Density-matrix bounds for dimethyl peroxide (CH₃OOCH₃) as it twists about O1–O2, (6e, 6o)

The model geometry is C2, with these bond lengths in Å: C1–O1, C2–O2 1.40; O1–O2 1.42; C1–H1, C2–H6 1.10; C1–H2, C2–H5 1.09; C1–H3, C2–H4 1.09. Angles: O2–O1–C1 110°, H1–C1–O1 112°, H2–C1–O1 111°, H3–C1–O1 104°. Dihedrals: C2–O2–O1–C1 113°, O2–O1–C1–H1 −63°, H2–C1–O1–O2 60°, H3–C1–O1–O2 179°. From there the two halves turn rigidly about O1–O2, until the dihedral C1–O1–O2–C2 is θ = 0°, 30°, 60°, 90°, 120°, 150° and 180°. At each point H is the Coulomb Hamiltonian of 6 electrons in the 6 natural orbitals of a ¹A CASSCF/6-31G solution, with 14 inner orbitals (7 a, 7 b) kept full. This finite model is defined by its integrals in double precision, and its lower bounds say nothing about the continuum.

Orbitals at 120° (C2 labels; main atomic weights):
1 (a): σ(C1–H2, C2–H5); C 2p 46%, H2/H5 1s 43%
2 (b): σ(C1–H2, C2–H5); C 2p 45%, H2/H5 1s 43%
3 (a): σ(O1–O2); O 2p 97%
4 (b): σ*(O1–O2); O 2p 85%, O 2s 10%
5 (b), 6 (a): σ*(C1–H2, C2–H5); H2/H5 1s 54%, C 2p 29%

E(θ) is H's lowest singlet eigenvalue, in millihartree (mEh) from −228.726 hartree. The correlation energy will mean its depth below the restricted Hartree–Fock solution of H that is reached from Φ, the closed-shell determinant of these orbitals with most weight in that state. How do the lower bounds hold up along this path, and do MP2 or coupled cluster fall below them?

Energy bounds are rounded outwards (lower ones down, upper ones up), and MP2, CCSD and CCSD(T) energies towards E. The bounds' gaps, and the percentages that follow, come from the printed numbers, and are rounded up where marked ≤.

⟨H⟩ is linear in the one- and two-electron density matrices (the moments), so its minimum under conditions that every state obeys is a lower bound, here certified in interval arithmetic. The minimizing moments are called the optimum. With annihilators a, occupations n = a†a and their total N, ⟨B†B⟩ ≥ 0 for any linear combination B of monomials aa (D), a†a† (Q) or a†a (G). For aaa (T1) or a†aa (T2), the three-electron terms cancel in ⟨B†B + BB†⟩ ≥ 0. The moments are spin-invariant, and obey the sum rules ⟨X(N − 6)⟩ = ⟨XS_z⟩ = 0 for X = 1 or a†a.

Full CI gives the trial state Ψ (¹A), which is numerically exact, so the gaps below are the lower bounds' own slack.
θ | natural occupations | weight of Φ | correlation energy | E ≤
0° | 1.98 1.98 1.94 0.06 0.02 0.02 | 0.95 | 76.6 | −30.510
30° | 1.98 1.98 1.93 0.07 0.02 0.02 | 0.95 | 76.5 | −45.522
60° | 1.98 1.98 1.93 0.07 0.02 0.02 | 0.95 | 76.9 | −62.233
90° | 1.98 1.98 1.93 0.07 0.02 0.02 | 0.95 | 77.4 | −74.230
120° | 1.98 1.98 1.93 0.07 0.02 0.02 | 0.95 | 77.6 | −77.815
150° | 1.98 1.98 1.93 0.07 0.02 0.02 | 0.95 | 77.8 | −78.950
180° | 1.98 1.98 1.93 0.07 0.02 0.02 | 0.95 | 77.8 | −79.308

Lower bounds, with each gap as a share of the correlation energy:
θ | DQ | DQG | DQG+T1 | DQG+T1+T2
0° | −73.8 (57%) | −30.625 (0.15%) | −30.574 (0.084%) | −30.514 (0.0052%)
30° | −85.6 (52%) | −45.615 (0.12%) | −45.577 (0.072%) | −45.524 (≤ 0.0027%)
60° | −99.9 (49%) | −62.325 (0.12%) | −62.283 (0.065%) | −62.235 (≤ 0.0027%)
90° | −111.1 (48%) | −74.320 (0.12%) | −74.283 (0.068%) | −74.233 (0.0039%)
120° | −114.7 (48%) | −77.902 (0.11%) | −77.869 (0.070%) | −77.818 (0.0039%)
150° | −116.2 (48%) | −79.035 (0.11%) | −79.006 (0.072%) | −78.954 (0.0051%)
180° | −117.1 (49%) | −79.391 (0.11%) | −79.365 (0.073%) | −79.312 (0.0051%)
mean seconds | 0.08 | 0.2 | 0.3 | 1.2

Next is the DQG optimum, uncertified. An eigenvalue is the least value of a condition's mean square over B with coefficients of norm 1 (– if above −10⁻⁵).
θ | DQG gap | largest difference from Ψ's occupations | T1 eigenvalue | T2 eigenvalue | gap closed by T1
0° | 0.115 | 0.0002 | −0.0023 | −0.0083 | 44%
30° | 0.093 | 0.0001 | −0.0024 | −0.0090 | 41%
60° | 0.092 | 0.0001 | −0.0015 | −0.0068 | 46%
90° | 0.090 | 0.0002 | −0.0017 | −0.0064 | 41%
120° | 0.087 | 0.0001 | −0.0014 | −0.0043 | 38%
150° | 0.085 | 0.0001 | −0.0013 | −0.0033 | 34%
180° | 0.083 | 0.0001 | −0.0015 | −0.0021 | 31%

At 0°, where the DQG gap is largest in mEh, Ψ has the leading weights |222000⟩ 0.950, |220200⟩ 0.031, |112011⟩ 0.0086 (digits are occupations of that point's natural orbitals, in order). The DQG optimum violates T1, for example on orbitals 1, 2 [σ(C1–H2, C2–H5)] and 6 [σ*(C1–H2, C2–H5)]. Take B₁ = a₂↓a₂↑a₁↑ and B₂ = a₆↓a₆↑a₁↑ (braces are anticommutators).
rounded mean of | Ψ | DQG
{B₁†, B₁} = n₁↑n₂↑n₂↓ + (1−n₁↑)(1−n₂↑)(1−n₂↓) = 1 − n₁↑ − n₂↑ − n₂↓ + n₁↑n₂↑ + n₁↑n₂↓ + n₂↑n₂↓ | 0.9819 | 0.9922
{B₂†, B₂} = n₁↑n₆↑n₆↓ + (1−n₁↑)(1−n₆↑)(1−n₆↓) | 0.0043 | 0.0016
{B₁†, B₂} = [n₁↑ + (1−n₁↑)]a†₂↑a†₂↓a₆↓a₆↑ = a†₂↑a†₂↓a₆↓a₆↑ | −0.0468 | −0.0466
In the last column the cross term's size exceeds the Cauchy–Schwarz limit √(0.9922×0.0016) = 0.0398. For B = B₁ + 17B₂, ⟨B†B + BB†⟩ = 0.9922 + 289×0.0016 − 34×0.0466 = −0.1298, against 0.6334 in Ψ. Alone, this 2×2 block gains next to nothing.

That optimum also violates T2, for example on orbitals 2 [σ(C1–H2, C2–H5)] and 5, 6 [σ*(C1–H2, C2–H5)]. Take B₁ = a†₂↑a₆↑a₅↑ and B₂ = a†₆↓a₅↑a₂↓.
rounded mean of | Ψ | DQG
{B₁†, B₁} = (1−n₂↑)n₅↑n₆↑ + n₂↑(1−n₅↑)(1−n₆↑) = n₂↑ − n₂↑n₅↑ − n₂↑n₆↑ + n₅↑n₆↑ | 0.9819 | 0.9923
{B₂†, B₂} = n₂↓n₅↑(1−n₆↓) + (1−n₂↓)(1−n₅↑)n₆↓ | 0.0044 | 0.0016
{B₁†, B₂} = −[n₅↑ + (1−n₅↑)]a†₆↑a†₆↓a₂↓a₂↑ = −a†₆↑a†₆↓a₂↓a₂↑ | 0.0468 | 0.0466
In the last column the cross term's size exceeds the Cauchy–Schwarz limit √(0.9923×0.0016) = 0.0398. For B = B₁ − 17B₂, ⟨B†B + BB†⟩ = 0.9923 + 289×0.0016 − 34×0.0466 = −0.1297, against 0.6623 in Ψ. Alone, this 2×2 block gains next to nothing.

At 120°, Ψ has the leading weights |222000⟩ 0.949, |220200⟩ 0.033, |112011⟩ 0.0085. The DQG optimum violates T1, for example on orbitals 1, 2 [σ(C1–H2, C2–H5)], 3 [σ(O1–O2)] and 5, 6 [σ*(C1–H2, C2–H5)]. Take B₁ = a₅↑a₃↑a₂↑ and B₂ = a₆↑a₃↑a₁↑.
rounded mean of | Ψ | DQG
{B₁†, B₁} = n₂↑n₃↑n₅↑ + (1−n₂↑)(1−n₃↑)(1−n₅↑) = 1 − n₂↑ − n₃↑ − n₅↑ + n₂↑n₃↑ + n₂↑n₅↑ + n₃↑n₅↑ | 0.0044 | 0.0050
{B₂†, B₂} = n₁↑n₃↑n₆↑ + (1−n₁↑)(1−n₃↑)(1−n₆↑) | 0.0045 | 0.0015
{B₁†, B₂} = [n₃↑ + (1−n₃↑)]a†₂↑a†₅↑a₆↑a₁↑ = a†₂↑a†₅↑a₆↑a₁↑ | −0.0045 | −0.0033
For B = B₁ + 2B₂, the last column gives ⟨B†B + BB†⟩ = 0.0050 + 4×0.0015 − 4×0.0033 = −0.0022, against 0.0044 in Ψ. Alone, this 2×2 block gives E ≥ −77.900, closing 2.3% of the gap.

That optimum also violates T2, for example on orbitals 1, 2 [σ(C1–H2, C2–H5)], 3 [σ(O1–O2)] and 5, 6 [σ*(C1–H2, C2–H5)]. Take B₁ = a†₃↑a₆↑a₁↑ and B₂ = a†₃↑a₅↑a₂↑.
rounded mean of | Ψ | DQG
{B₁†, B₁} = n₁↑(1−n₃↑)n₆↑ + (1−n₁↑)n₃↑(1−n₆↑) = n₃↑ − n₁↑n₃↑ + n₁↑n₆↑ − n₃↑n₆↑ | 0.0045 | 0.0051
{B₂†, B₂} = n₂↑(1−n₃↑)n₅↑ + (1−n₂↑)n₃↑(1−n₅↑) | 0.0045 | 0.0015
{B₁†, B₂} = [(1−n₃↑) + n₃↑]a†₁↑a†₆↑a₅↑a₂↑ = a†₁↑a†₆↑a₅↑a₂↑ | −0.0045 | −0.0033
In the last column the cross term's size exceeds the Cauchy–Schwarz limit √(0.0051×0.0015) = 0.0028. For B = B₁ + 2B₂, ⟨B†B + BB†⟩ = 0.0051 + 4×0.0015 − 4×0.0033 = −0.0021, against 0.0045 in Ψ. Alone, this 2×2 block gains next to nothing.

At 180°, Ψ has the leading weights |222000⟩ 0.948, |220200⟩ 0.033, |112011⟩ 0.0085. The DQG optimum violates T1, for example on orbitals 1, 2 [σ(C1–H2, C2–H5)], 4 [σ*(O1–O2)] and 5, 6 [σ*(C1–H2, C2–H5)]. Take B₁ = a₅↑a₄↑a₂↓, B₂ = a₆↑a₄↑a₁↓ and B₃ = a₆↑a₅↑a₂↓.
rounded mean of | Ψ | DQG
{B₁†, B₁} = n₂↓n₄↑n₅↑ + (1−n₂↓)(1−n₄↑)(1−n₅↑) = 1 − n₂↓ − n₄↑ − n₅↑ + n₂↓n₄↑ + n₂↓n₅↑ + n₄↑n₅↑ | 0.00450 | 0.00410
{B₂†, B₂} = n₁↓n₄↑n₆↑ + (1−n₁↓)(1−n₄↑)(1−n₆↑) | 0.00452 | 0.00348
{B₃†, B₃} = n₂↓n₅↑n₆↑ + (1−n₂↓)(1−n₅↑)(1−n₆↑) | 0.00009 | 0.00019
{B₁†, B₂} = [n₄↑ + (1−n₄↑)]a†₂↓a†₅↑a₆↑a₁↓ = a†₂↓a†₅↑a₆↑a₁↓ | 0.00443 | 0.00381
{B₁†, B₃} = −[n₂↓n₅↑ − (1−n₂↓)(1−n₅↑)]a†₄↑a₆↑ = (1 − n₂↓ − n₅↑)a†₄↑a₆↑ | 0.00019 | 0.00090
{B₂†, B₃} = [n₆↑ + (1−n₆↑)]a†₁↓a†₄↑a₅↑a₂↓ = a†₁↓a†₄↑a₅↑a₂↓ | 0.00019 | −0.00003
For B = B₁ − B₂ − B₃, the last column gives ⟨B†B + BB†⟩ = 0.00410 + 0.00348 + 0.00019 − 2×0.00381 − 2×0.00090 − 2×0.00003 = −0.00171, against 0.00025 in Ψ. Alone, this 3×3 block gains next to nothing.

MP2, CCSD (iterated from the CISD amplitudes) and CCSD(T) are floating-point values for the same H, on the restricted Hartree–Fock solution that Φ relaxes to.
θ | HOMO–LUMO gap (hartree) | MP2 | CCSD | CCSD(T)
0° | 1.01 | −3.4 | −30.491 | −30.497
30° | 0.99 | −18.3 | −45.504 | −45.510
60° | 0.99 | −34.8 | −62.216 | −62.221
90° | 0.99 | −46.5 | −74.213 | −74.218
120° | 0.99 | −50.0 | −77.797 | −77.803
150° | 0.99 | −51.0 | −78.933 | −78.938
180° | 0.99 | −51.4 | −79.291 | −79.296
All the values shown lie above the upper bounds, and so above E.

One point's lower bound and another's upper bound enclose E(0°) − E(180°), which the trial energies put at 48.798.
conditions | at least | at most | width over that
DQG | −30.625 − (−79.308) = 48.683 | −30.510 − (−79.391) = 48.881 | 0.41%
DQG+T1 | −30.574 − (−79.308) = 48.734 | −30.510 − (−79.365) = 48.855 | 0.25%
DQG+T1+T2 | −30.514 − (−79.308) = 48.794 | −30.510 − (−79.312) = 48.802 | 0.016%
DQG proves that 180° is the lowest of these points in this orbital space, whereas DQ cannot rule out 30°, 60°, 90°, 120° or 150°.